Klein–Gordon levels of a spinless particle in the Gaussian well, from both sides

In the continuum in three dimensions (ħ = c = 1, unit mass), (E − V)²ψ = (1 − ∇²)ψ with V = −0.3e^(−0.005r²). Bound the lowest positive E for ℓ = 0, ℓ = 1 and ℓ = 2. Errors are relative to the binding energy 1 − E.

Bounds are rounded outwards (lower ones down, upper ones up). Errors come from the printed numbers.

In each sector, and for any φ(r), completing a square gives 1 − ∇² ≥ M = 1 + φ′ + (2ℓ + 2)φ/r − φ². A solution needs (E − V)² ≥ M somewhere, and V ≤ 0, so E ≥ inf L with L = V + √M. From above, a trial energy E < 1 is at or above the level once ⟨(E − V)²⟩ ≥ 1 + ⟨p²⟩ in some state, so any reduced radial function u gives E ≤ ⟨V⟩ + √(1 + ⟨p²⟩ − ⟨V²⟩ + ⟨V⟩²). From a simple start, and with coefficients from convex optimization, each step adds the term that does best and can be rounded and proved in interval arithmetic, with near ties going to the shorter formula. A few of the others, picked by rank, are compared with it, using unrounded and uncertified optima. The tables give L at a few radii, the lower bound's error, and the time to round and prove it. Errors are measured from the middle of a validated node count's interval.

Take ℓ = 0.
1. With φ = 0.2, M = 0.4/r + 0.96 and L ≥ 0.752, tightest at r ≈ 4.1.
2. Adding r/(400 + r²) removes 96% of the error. That gain would be 90% as large with r/√(100 + r²) and 35% with 1/(2 + r). The constant drops out. With φ = 21.3r/(400 + r²), M = 1 + 63.9/(400 + r²) − 496.29r²/(400 + r²)² and L ≥ 0.7752, tightest at r ≈ 5.3.
3. Adding r/(100 + r²) removes 77% of the error. That gain would be 96% as large with r/√(100 + r²) and 2.3% with r/(0.2 + r). With φ = 24r/(400 + r²) − 0.738r/(100 + r²), M = 1 − 2.214/(100 + r²) + 72/(400 + r²) + 0.931356r²/(100 + r²)² + 35.424r²/((100 + r²)(400 + r²)) − 624r²/(400 + r²)² and L ≥ 0.77603, tightest at r ≈ 0 and 6.7.
4. Adding r/√(400 + r²) removes 76% of the error. That gain would be 85% as large with r/(20 + r) and 45% with 1/(20 + r). With φ = 13.8r/(400 + r²) − 0.279r/(100 + r²) + 0.4209r/√(400 + r²), φ′ + 2φ/r = 13.8(1200 + r²)/(400 + r²)² − 0.279(300 + r²)/(100 + r²)² + 0.8418(600 + r²)/(400 + r²)^(3/2) and L ≥ 0.776222, tightest at r ≈ 0 and 6.6.
A node count gives 0.77628368 < E < 0.77628369.
step | L(1) | L(2.8) | L(4.8) | L(7.3) | L(10) | error | time
1 | 0.868 | 0.762 | 0.754 | 0.778 | 0.818 | 11% | 10 ms
2 | 0.7768 | 0.7761 | 0.7753 | 0.7763 | 0.7820 | 0.48% | 50 ms
3 | 0.77607 | 0.77621 | 0.77618 | 0.77607 | 0.77777 | 0.11% | 80 ms
4 | 0.776237 | 0.776274 | 0.776260 | 0.776235 | 0.776644 | 0.028% | 0.2 s
u = r e^(−0.28r) has ⟨p²⟩ = 49/625 = 0.0784, ⟨V⟩ ≈ −0.253288 and ⟨V²⟩ ≈ 0.066162, so the root is about 1.037494 and E ≤ 0.7843 (3.6%). u = r e^(−0.806√(r² + 225)) has ⟨p²⟩ ≈ 0.07309743, ⟨V⟩ ≈ −0.25916127 and ⟨V²⟩ ≈ 0.06811170, so the root is about 1.03544691 and E ≤ 0.7762857 (0.00090%). The Schrödinger level, near 0.77738 with its rest mass, is too high by about 0.49%.

Take ℓ = 1.
1. With φ = 0.3, M = 1.2/r + 0.91 and L ≥ 0.802, tightest at r ≈ 6.1.
2. Adding r/(400 + r²) removes 93% of the error. That gain would be 86% as large with r/√(100 + r²). The constant drops out. With φ = 21.5r/(400 + r²), M = 1 + 107.5/(400 + r²) − 505.25r²/(400 + r²)² and L ≥ 0.8218, tightest at r ≈ 7.1.
3. Adding r/(100 + r²) removes 70% of the error. That gain would be 96% as large with r/√(400 + r²). With φ = 24r/(400 + r²) − 0.78r/(100 + r²), M = 1 − 3.9/(100 + r²) + 120/(400 + r²) + 0.9516r²/(100 + r²)² + 37.44r²/((100 + r²)(400 + r²)) − 624r²/(400 + r²)² and L ≥ 0.82287, tightest at r ≈ 8.1.
A node count gives 0.82332596 < E < 0.82332597.
step | L(2) | L(4.5) | L(6.7) | L(9.3) | L(10) | error | time
1 | 0.935 | 0.814 | 0.804 | 0.825 | 0.833 | 12% | 10 ms
2 | 0.8256 | 0.8234 | 0.8219 | 0.8233 | 0.8245 | 0.86% | 40 ms
3 | 0.82315 | 0.82337 | 0.82304 | 0.82306 | 0.82339 | 0.26% | 70 ms
u = r² e^(−0.34r) has ⟨p²⟩ = 0.1156, ⟨V⟩ ≈ −0.22505 and ⟨V²⟩ ≈ 0.05336, so the root is about 1.05493 and E ≤ 0.8299 (3.7%). u = r² e^(−0.801√(r² + 225)) has ⟨p²⟩ ≈ 0.11634157, ⟨V⟩ ≈ −0.23256847 and ⟨V²⟩ ≈ 0.05551342, so the root is about 1.05589594 and E ≤ 0.8233275 (0.00087%).

Take ℓ = 2.
1. With φ = 0.4, M = 2.4/r + 0.84 and L ≥ 0.849, tightest at r ≈ 8.0.
2. Adding r/(400 + r²) removes 91% of the error. That gain would be 84% as large with r e^(−0.05r). The constant drops out. With φ = 21.5r/(400 + r²), M = 1 + 150.5/(400 + r²) − 505.25r²/(400 + r²)² and L ≥ 0.8656, tightest at r ≈ 8.5.
3. Adding r/(100 + r²) removes 66% of the error. That gain would be 94% as large with r/√(400 + r²). With φ = 23.8r/(400 + r²) − 0.788r/(100 + r²), M = 1 − 5.516/(100 + r²) + 166.6/(400 + r²) + 0.955056r²/(100 + r²)² + 37.5088r²/((100 + r²)(400 + r²)) − 614.04r²/(400 + r²)² and L ≥ 0.86674, tightest at r ≈ 0 and 9.3.
A node count gives 0.8673214 < E < 0.8673215.
step | L(4) | L(5.9) | L(8.3) | L(11) | L(20) | error | time
1 | 0.923 | 0.865 | 0.850 | 0.865 | 0.939 | 14% | 10 ms
2 | 0.8698 | 0.8673 | 0.8657 | 0.8675 | 0.8934 | 1.3% | 40 ms
3 | 0.86750 | 0.86743 | 0.86685 | 0.86714 | 0.8827 | 0.44% | 90 ms
u = r³ e^(−0.39r) has ⟨p²⟩ = 0.1521, ⟨V⟩ ≈ −0.19950 and ⟨V²⟩ ≈ 0.04285, so the root is about 1.07194 and E ≤ 0.8725 (3.9%). u = r³ e^(−0.681√(r² + 144)) has ⟨p²⟩ ≈ 0.1541532, ⟨V⟩ ≈ −0.2060760 and ⟨V²⟩ ≈ 0.0443422, so the root is about 1.0734423 and E ≤ 0.867367 (0.034%).

Without the node counts, the best bounds above put the steps from one of these levels to the next between 0.04658 and 0.04711, and between 0.0434 and 0.0445.